An electron outside a charged metal sphere

The sphere has radius a = 7 and charge 1, and the electron has ℓ = 0. At height z, with the centrifugal term included, v = 0.25/z − 0.25/(z + 14) − 3.5/(z + 7)² + 1/(z + 7). In atomic units H = −½ d²/dz² + V on the continuum z > 0, with a hard wall at 0 and V = −v. Enclose E, the lowest level.

Bounds are rounded outwards (lower ones down, upper ones up). Gaps and percentages come from the printed numbers.

Near 0, v ≈ 0.25/z + 3/56, and far out v ≈ 1/(z + 7) + 171.5/(z + 7)⁴.

The positive function ψ = z (z + 15)^(2.1) exp(−0.39z) has
  Hψ/ψ = V − 0.07605 + 0.25/z + 0.959/(z + 15) − 1.155/(z + 15)².
Interval arithmetic shows that this exceeds −0.0772 everywhere, so by Barta's theorem E does too.
Some values, each from the unrounded v:
z | z·v | V | Hψ/ψ
0.2 | 0.261 | −1.30 | −0.0717
0.5 | 0.277 | −0.554 | −0.0729
1 | 0.304 | −0.304 | −0.0743
3 | 0.401 | −0.134 | −0.0766
4 | 0.442 | −0.111 | −0.0769
5 | 0.479 | −0.0959 | −0.0769
8 | 0.568 | −0.0710 | −0.0763
10 | 0.613 | −0.0613 | −0.0758
30 | 0.814 | −0.0271 | −0.0741

Temple's E ≥ ⟨H⟩ − variance/(ρ − ⟨H⟩) needs a floor ρ under all but one level. Counting nodes in a staircase below V gives ρ = −0.0364. The trial φ = z (1 + 0.1z)exp(−0.35z) has Hφ = z (−0.01625 − 0.006125z)exp(−0.35z) + (V + 0.25/z)φ, so ⟨H⟩ ≈ 0.03984 − 0.11619 = −0.07635, the first term being kinetic, with variance 1.06e-6. Subtracting 1.06e-6/0.0400 gives E ≥ −0.07638.

Lehmann's and Ritz's bounds from z (1 + (α − 0.25)z)exp(−αz), with a geometric sequence of α chosen afresh in each row. The moments (uncertified) are Ritz's, and the variance is that of the mixture with the highest Temple bound. Gaps are relative to the binding at the best upper bound.
functions | first α | ratio | ⟨z⟩ | ⟨v⟩ | variance | lower | upper | gap/binding | seconds, given the α
1 | 0.35 | – | 5.20 | 0.116 | 1.1e-6 | −0.076378 | −0.076351 | 3.5e-4 | 0.008
2 | 0.39 | 1.2 | 5.11 | 0.117 | 1.3e-7 | −0.0763640 | −0.0763620 | 2.6e-5 | 0.009
3 | 0.33 | 1.2 | 5.13 | 0.117 | 4.2e-9 | −0.076363555 | −0.076363478 | 1.0e-6 | 0.01

So −0.076363555 ≤ E ≤ −0.076363478. Half of the variance comes from z < 5.0 with one function, and from z < 15 with 3. Relative to the binding energy, the earlier lower bound falls short of the best upper one by 1.1% (Barta). The state is bound by about 2080 meV, 0.27 nm above the wall on average.

Some low levels:
level | lower | upper
1 | −0.076364 | −0.076363
2 | −0.035630 | −0.035629
3 | −0.021644 | −0.021643
4 | −0.014686 | −0.014685